Lattice gas on the layered tetragonal lattice, with a hard core, V₃, V₄ and V₅

The infinite layered tetragonal lattice consists of the integer points (x, y, z), with metric R² = 2x² + 2y² + 3z². Each site has an occupation n = 0 or 1, and H = Σ V nᵢnⱼ, counting each pair once, with couplings labelled by symmetry class. No two particles may form a pair of class 1 or 2.

class | R² | example | pairs per site
1 | 2 | (0,0,0) to (1,0,0) | 2
2 | 3 | (0,0,0) to (0,0,1) | 1
3 | 4 | (0,0,0) to (1,1,0) | 2
4 | 5 | (0,0,0) to (1,0,1) | 4
5 | 7 | (0,0,0) to (1,1,1) | 4

Bound the least energy per site E₀ at each density θ from 0 to close packing, for (V₃, V₄, V₅) = (5, 4, 2), (20, 4, 13), (6, 1, −3) and (2, −1, 1).

With spatial averages θ = ⟨n⟩ and P = ⟨nᵢnⱼ⟩, the energy per site is E = 2V₃P₃ + 4V₄P₄ + 4V₅P₅. An inequality that holds in every state of a small cluster can be averaged over all the cluster's symmetry images. That makes it a linear constraint on these moments in any configuration, periodic or not. Below, a, b, c, … are the values on a cluster's sites, in order, and brackets give the classes of their pairs. Coexisting domains of two structures attain the chord between their points (θ, E). Kanamori's method proves a chord to be E₀ by writing E minus the chord as a sum of nonnegative terms.

For (5, 4, 2), E = 10P₃ + 16P₄ + 8P₅. A search of periodic cells suggests these structures, with moments (θ, P₃, P₄, P₅):
I: the empty lattice; (0, 0, 0, 0); E = 0
II: particles only at (0,0,0), with periods (2,0,0), (0,2,0), (1,1,2) (8-site cell, space group I4/mmm); (1/8, 0, 0, 0); E = 0
III: particles only at (0,0,0), with periods (1,1,1), (1,−1,1), (−1,1,1) (4-site cell, space group I4/mmm); (1/4, 0, 0, 1/4); E = 2
IV: particles only at (0,0,0), (0,1,1), (0,0,2), with periods (2,0,0), (0,2,0), (1,1,2) (8-site cell, space group I4/mmm); (3/8, 1/4, 1/4, 0); E = 13/2
V: particles only where x + y + z ≡ 0 mod 2 (2-site cell, space group I4/mmm); (1/2, 1/2, 1/2, 0); E = 13

Chord I–II is exact, as E = 10P₃ + 16P₄ + 8P₅ ≥ 0.
On the 8-site cluster a (0,0,0), b (1,0,0), c (0,1,0), d (1,1,0), e (0,0,1), f (1,0,1), g (0,1,1), k (1,1,1) [ab, ac, ae, bd, bf, cd, cg, dk, ef, eg, fk, gk excluded; ad, bc, ek, fg in class 3; af, ag, be, bk, ce, ck, df, dg in 4; ak, bg, cf, de in 5], the integer N = a+b+c+d+e+f+g+k has ⟨N⟩ = 8θ and ⟨N²⟩ = 8θ + 8P₃ + 16P₄ + 8P₅, so (N−1)(N−2) ≥ 0 gives L₁ = 1 − 8θ + 4P₃ + 8P₄ + 4P₅ ≥ 0.
Chord II–III is exact, as E − (16θ − 2) = 2L₁ + 2P₃ ≥ 0.
On the square a (0,0,0), b (1,0,0), c (0,1,0), d (1,1,0) [ab, ac, bd, cd excluded; ad, bc in 3], N = a+b+c+d has ⟨N⟩ = 4θ and ⟨N²⟩ = 4θ + 4P₃, so (N−1)(N−2) ≥ 0 gives L₂ = 1 − 4θ + 2P₃ ≥ 0.
On the sites of L₁, N = a+b+c+d+e+f+g+k has ⟨N⟩ = 8θ and ⟨N²⟩ = 8θ + 8P₃ + 16P₄ + 8P₅, so (N−2)(N−3) ≥ 0 gives L₃ = 3 − 16θ + 4P₃ + 8P₄ + 4P₅ ≥ 0.
Chord III–IV is exact, as E − (36θ − 7) = L₂ + 2L₃ ≥ 0.
On the rectangle a (0,0,0), b (1,0,0), c (0,0,1), d (1,0,1) [ab, ac, bd, cd excluded; ad, bc in 4], N = a+b+c+d has ⟨N⟩ = 4θ and ⟨N²⟩ = 4θ + 4P₄, so (N−1)(N−2) ≥ 0 gives L₄ = 1 − 4θ + 2P₄ ≥ 0.
Chord IV–V is exact, as E − (52θ − 13) = 5L₂ + 8L₄ + 8P₅ ≥ 0.
On (0,0,0), (1,1,0) [in class 3], L₅ = ⟨a(1−b)⟩ = θ − P₃ ≥ 0.
Also 1/2 − θ = (1/2)L₂ + L₅, so V is close-packed.

So at chemical potential μ the ground state has θ = 1/8 for 0 < μ < 16, θ = 1/4 for 16 < μ < 36 and θ = 3/8 for 36 < μ < 52. A linear program at fixed θ also bounds E₀, starting from the range that the one-site moment leaves each term alone (Fréchet's inequalities). The table gives its bound at the θ of II, III, IV and V as larger clusters are admitted, and the worst gap there, relative to |E| = 13 of V.

θ | 1/8 | 1/4 | 3/8 | 1/2 | gap
each term alone (Fréchet) | 0 | 0 | 0 | 0 | 100%
plus L on ≤ 4 sites | 0 | 0 | 13/2 | 13 | 15%
plus L on ≤ 8 sites | 0 | 2 | 13/2 | 13 | 0

For (20, 4, 13), E = 40P₃ + 16P₄ + 52P₅. The candidates are:
I: θ = 0, E = 0
II: θ = 1/8, E = 0
VI: particles only at (0,0,0), with periods (1,0,1), (1,0,−1), (0,2,0) (4-site cell, space group Cmmm); (1/4, 0, 1/8, 0); E = 2
IV: θ = 3/8, E = 14
V: θ = 1/2, E = 28

Chord I–II is exact, as E = 40P₃ + 16P₄ + 52P₅ ≥ 0.
Chord II–VI is exact, as E − (16θ − 2) = 2L₁ + 32P₃ + 44P₅ ≥ 0.
Chord VI–IV is exact, as E − (96θ − 22) = 16L₂ + 2L₃ + 44P₅ ≥ 0.
Chord IV–V is exact, as E − (112θ − 28) = 20L₂ + 8L₄ + 52P₅ ≥ 0.
So θ = 1/8 for 0 < μ < 16, θ = 1/4 for 16 < μ < 96 and θ = 3/8 for 96 < μ < 112. At θ = 1/2 the linear program's bound, with Fréchet's inequalities always kept, drops from 28 to 18 without L₂ and 26 without L₄. No other single L matters there.

For (6, 1, −3), E = 12P₃ + 4P₄ − 12P₅. The candidates are:
I: θ = 0, E = 0
III: θ = 1/4, E = −3
V: θ = 1/2, E = 8

On (0,0,0), (0,1,0), (1,0,1) [ab excluded; ac in 4; bc in 5], (a+b−c)(a+b−c−1) ≥ 0 gives L₆ = θ − P₄ − P₅ ≥ 0.
Chord I–III is exact, as E + 12θ = 12L₆ + 12P₃ + 16P₄ ≥ 0.
Chord III–V is exact, as E − (44θ − 14) = 6L₂ + 8L₄ + 12L₆ ≥ 0.
So θ = 1/4 for −12 < μ < 44. At θ = 1/2 the linear program's bound drops from 8 to 5 without L₂, 4 without L₄ and 2 without L₆. No other single L matters there.

For (2, −1, 1), E = 4P₃ − 4P₄ + 4P₅. The candidates are:
I: θ = 0, E = 0
VI: θ = 1/4, E = −1/2
V: θ = 1/2, E = 0

On (1,0,0), (0,1,0), (0,0,1) [ab in 3; ac, bc in 4], (a+b−c)(a+b−c−1) ≥ 0 gives L₇ = θ + P₃ − 2P₄ ≥ 0.
Chord I–VI is exact, as E + 2θ = 2L₇ + 2P₃ + 4P₅ ≥ 0.
Chord VI–V is exact, as E − (2θ − 1) = L₂ + 2L₇ + 4P₅ ≥ 0.
So θ = 1/4 for −2 < μ < 2. At θ = 1/4 the linear program's bound drops from −1/2 to −1 without L₇. No other single L matters there.

The searches whose results were kept took 0.04 s, with candidate clusters and inequalities already listed.